Seven quantum particles joined as a network of 12 bonds: bounds from springs

Seven distinguishable particles of mass 1, except that number 7 has mass 2, move in the two-dimensional continuum at zero total momentum. They are bonded along 12, 13, 16, 23, 24, 25, 26, 27, 36, 45, 46, 56, and H = Σpᵢ²/2mᵢ + Σ_bonds v(r), with ħ = 1. Bound the ground-state energy E for v = ln r and v = r⁴.

Bounds are rounded outwards (lower ones down, upper ones up), and the constants in their formulas in the safe direction; error margins can move even an exact value by one in its last digit. Percentages come from the printed numbers.

If the kinetic energy is at least Σap², with each p conjugate to its bond, then E is at least the sum of the lowest levels e(a) of ap² + v. The naive split divides each particle's 1/2m equally among its bonds. Any springs kr²/2 on the bonds give a split that wastes nothing: if their ground state has ⟨r²⟩ = D on a bond, then a = kD²/2 and p = Σₗ⟨rₗ·r⟩pₗ/⟨r²⟩ (optimized Hall–Post). In the tables D, a and e are rounded down in turn, and sums count each bond of a row. For k = 1 the normal modes' z = ω² solve (z − 2)(z − 4)²(z − 6)(2z² − 15z + 8) = 0, and are 0.578, 2, 4, 4, 6, 6.92, so Σω = ΣD ≈ 11.25.
bonds | naive a | D | a
12, 23, 24, 25 | 1/6 + 1/12 = 1/4 | 0.91900 | 0.42228
13, 45 | 1/6 + 1/6 = 1/3 | 0.99999 | 0.49999
16, 36, 46, 56 | 1/6 + 1/10 = 4/15 | 0.93708 | 0.43905
26 | 1/12 + 1/10 = 11/60 | 0.79841 | 0.31872
27 | 1/12 + 1/4 = 1/3 | 1.03209 | 0.53260

For v = ln r, scaling gives e(a) ≥ 0.526508 + (ln a)/2. The best springs obey k ∝ 1/D, solved by iteration (0.05 s) and rounded.
bond | naive e | e at k = 1 | tuned k | D | a | e
12 (×4) | −0.1667 | 0.0954 | 0.84 | 1.00690 | 0.42581 | 0.0996
13 (×2) | −0.0228 | 0.1799 | 0.76 | 1.11978 | 0.47648 | 0.1558
16 (×4) | −0.1344 | 0.1149 | 0.83 | 1.02612 | 0.43696 | 0.1125
26 | −0.3218 | −0.0453 | 1 | 0.84946 | 0.36079 | 0.0167
27 | −0.0228 | 0.2115 | 0.7 | 1.21689 | 0.51828 | 0.1978
Summing over bonds gives E ≥ −1.5946 (naive), 1.3672 (k = 1) and 1.3745 (tuned k). Parabolas α + 1.39 kr²/2 that touch v lie above it, so envelope theory gives Σα + Σω ≤ −6.8016 + 10.1934 × √1.39, and E ≤ 5.2163. A Gaussian with variances sD has ⟨H⟩ ≤ 2.5484/s + 6 ln s + 0.89065, so E ≤ 1.7529 at s = 0.425. Write it as exp(−ρ²/4s). Any function of this hyperradius ρ sees at most −0.84947∇² + 12 ln ρ − 13.504 in 12 dimensions, the operator that reproduces those terms, so E ≤ 1.6723.
Thus 1.3745 ≤ E ≤ 1.6723. Relative to ⟨T⟩ = 6, the three splits fall short by 54%, 5.1% and 5.0%, and the envelope misses by 59%. Tuning the springs closes 2% of the gap left at k = 1.

For v = r⁴, scaling gives e(a) ≥ 2.34482 a^(2/3). The best springs obey k ∝ D, solved by iteration (0.06 s) and rounded.
bond | naive e | e at k = 1 | tuned k | D | a | e
12 (×4) | 0.930 | 1.31980 | 0.92 | 0.95488 | 0.41942 | 1.31383
13 (×2) | 1.127 | 1.47712 | 0.98 | 1.02328 | 0.51307 | 1.50277
16 (×4) | 0.971 | 1.35452 | 0.94 | 0.97066 | 0.44282 | 1.36226
26 | 0.756 | 1.09407 | 0.81 | 0.84451 | 0.28884 | 1.02458
27 | 1.127 | 1.54067 | 1 | 1.03901 | 0.53977 | 1.55446
Summing over bonds gives E ≥ 11.741 (naive), 16.28626 (k = 1) and 16.28894 (tuned k). Parabolas α + 2.58 kr²/2 that touch v lie below it, so envelope theory gives Σα + Σω ≥ −4.367 + 10.892 × √2.58, and E ≥ 13.128. A Gaussian with variances sD has ⟨H⟩ ≤ 2.7231/s + 90.424 s², so E ≤ 16.542 at s = 0.247. Functions of its hyperradius see at most −0.90770∇² + 0.53824 ρ⁴ in 12 dimensions, so E ≤ 16.465.
Thus 16.28894 ≤ E ≤ 16.465. Relative to the best upper bound, the three splits fall short by 29%, 1.1% and 1.1%, and the envelope misses by 20%. Tuning the springs closes 1% of the gap left at k = 1.